Exactly solvable pieces for the SU(4) Heisenberg model on the square-hexagon-dodecagon lattice with centred hexagons, J = (1, 2/3, 1/4, 2/3)

SU(4) spins, each with four colours, sit on the infinite square-hexagon-dodecagon lattice with centred hexagons. Its 2D cell has 14 sites (A1, A2, B1 to B12), and B8(0,1) is B8 shifted by (0,1) cells. Each cell's 30 bonds form four symmetry classes:
class 1, J₁ = 1: B1–B6, B2–B5, B3–B11, B4–B10, B7–B12, B8–B9 (making dimers)
class 2, J₂ = 2/3: B1–B8(0,1), B2–B3, B4–B7(−1,0), B5–B11, B6–B9(0,1), B10–B12(−1,0) (making dimers)
class 3, J₃ = 1/4: B1–B2, B3–B4, B5–B12, B6–B7, B8–B10, B9–B11 (making dimers)
class 4, J₄ = 2/3: A1–B1, A1–B2, A1–B5, A1–B6, A1–B7, A1–B12, A2–B3, A2–B4, A2–B8, A2–B9, A2–B10, A2–B11 (spokes, making six-arm stars)
H = Σ J Pᵢⱼ counts each bond once, and Pᵢⱼ swaps two sites' colours. Bound the ground-state energy per site, e.

Decimal bounds are rounded outwards (lower ones down, upper ones up). Gaps and percentages come from the printed numbers.

Let pₖ be the mean of ⟨P⟩ over class k. The classes have 3/7, 3/7, 3/7 and 6/7 bonds per site, so e = (3/7)p₁ + (2/7)p₂ + (3/28)p₃ + (4/7)p₄. An operator inequality on a small piece, averaged over its symmetry copies, constrains p₁, p₂, p₃ and p₄ in any state. Minimizing e under such constraints gives a lower bound. A piece's sites are numbered as listed. The sum C of all swaps within a set equals Σ (column − row) over the boxes of its Young diagram, which has at most four rows, and subsets' diagrams combine by the Littlewood–Richardson rule. Diagrams are given by row lengths, in the order of the C terms.

Single bonds allow −1 ≤ p₁, p₂, p₃, p₄ ≤ 1, so e ≥ −39/28, with the optimum p = (−1, −1, −1, −1).

Stars.
(a) On the four-arm star {B1, A1, B2, B6, B8(0,1)}, P₁₂+P₁₃+P₁₄+P₁₅ = C(1…5) − C(2…5) has minimum −3, at [2,1³] [2,1,1] (C = −5, −2), and next −2, for example at [2,2,1] [2,2] (C = −2, 0). Its bonds 1–4 (class 1), 1–5 (class 2), 1–3 (class 3) and 1–2 (class 4) give p₁ + p₂ + p₃ + p₄ ≥ −3, which the last optimum's −4 violates.
(b) On the six-arm star {A1, B1, B2, B5, B6, B7, B12}, P₁₂+P₁₃+P₁₄+P₁₅+P₁₆+P₁₇ = C(1…7) − C(2…7) has minimum −3, at [2³,1] [2³] (C = −6, −3), [3,2,1,1] [3,2,1] (C = −3, 0) and [4,1³] [4,1,1] (C = 0, 3), and next −2. Its six bonds of class 4 give 6p₄ ≥ −3, which the last optimum's −6 violates.
By p₁ ≥ −1, p₂ ≥ −1, (a) and (b), e = (9/28)p₁ + (5/28)p₂ + (3/28)(p₁ + p₂ + p₃ + p₄) + (13/168)(6p₄) ≥ −9/28 − 5/28 − 9/28 − 13/56 = −59/56, now at p = (−1, −1, −1/2, −1/2).

Simplices gain nothing, as p = (−1, −1, −1/2, −1/2) still satisfies both inequalities kept for these pieces: p₁ + 2p₄ ≥ −3, from equal weights on the triangle {A1, B1, B6}; and p₃ + 2p₄ ≥ −3, from equal weights on the triangle {A1, B1, B2}.

Complete multipartite pieces gain nothing, as p = (−1, −1, −1/2, −1/2) still satisfies both inequalities kept for these pieces: p₁ + p₃ + 2p₄ ≥ −4, from equal weights on the square {A1, B1, B2, B6} (opposite corners first); and 2p₁ + 2p₂ ≥ −4, from equal weights on the square {B1, B9(0,1), B6, B8(0,1)} (opposite corners first).

Pieces with weighted inner bonds gain nothing, as p = (−1, −1, −1/2, −1/2) still satisfies all 37 inequalities kept for these pieces, which aren't listed here.

Trial states give upper bounds.
A group of n sites, antisymmetrized in n colours, has P = −1 inside. Between groups of n and m sites with s colours in common, ⟨P⟩ = s/(nm).
Colour {A1, B1, B6} with 1,2,3, {A2, B8, B9, B11} with 1,2,3,4, {B2, B3, B5} with 1,2,4 and {B4, B10, B7(−1,0), B12(−1,0)} with 1,2,3,4, and repeat in every cell. Then p₁ = (5 × (−1) + 1/4)/6 = −19/24, p₂ = (3 × (−1) + 3 × 1/4)/6 = −3/8, p₃ = (−1 + 2/9 + 4 × 1/4)/6 = 1/27 and p₄ = (5 × (−1) + 2 × 2/9 + 5 × 1/4)/12 = −119/432, so e ≤ −907/1512 < −0.5998.
Random colours have e = 39/112, and the trial state gains 2867/3024 on that.

Each row keeps the pieces above it, except in the last column. Gaps run from the exact fractions above to the −907/1512 of the trial state, relative to that gain.
pieces added | inequalities kept for these pieces (the strongest for each left side) | e ≥ | gap | e ≥ from these and single bonds
single bonds | 8 | −1.3929 | 84% | −1.3929
stars | 12 | −1.0536 | 48% | −1.0536
simplices | 2 | −1.0536 | 48% | −1.3929
complete multipartite pieces | 2 | −1.0536 | 48% | −1.3929
pieces with weighted inner bonds | 37 | −1.0536 | 48% | −1.3929
Of the inequalities kept in all rows together, 47 aren't printed above, as no bound in the table needs them.

So −1.0536 ≤ e ≤ −0.5998. The trial state leaves slack 5/24 in p₁ ≥ −1, 5/8 in p₂ ≥ −1, 689/432 in (a) and 97/72 in (b). Multiplied by 9/28, 5/28, 3/28 and 13/168, that is 15%, 25%, 38% and 23% of the gap of 49/108 (101% in all, owing to rounding). With e ≤ −907/1512, single bonds and the lettered inequalities force p₁ ≤ 0.184; p₂ ≤ 0.776; −0.500 ≤ p₄ ≤ 0.388.

Varying J₃ alone needs no new inequality. The bound is then a broken line:
J₃ | optimal p | e ≥
0 to 2/3 | (−1, −1, −1/2, −1/2) | −1 − (3/14)J₃
2/3 to 2 | (−1, −1/2, −1, −1/2) | −6/7 − (3/7)J₃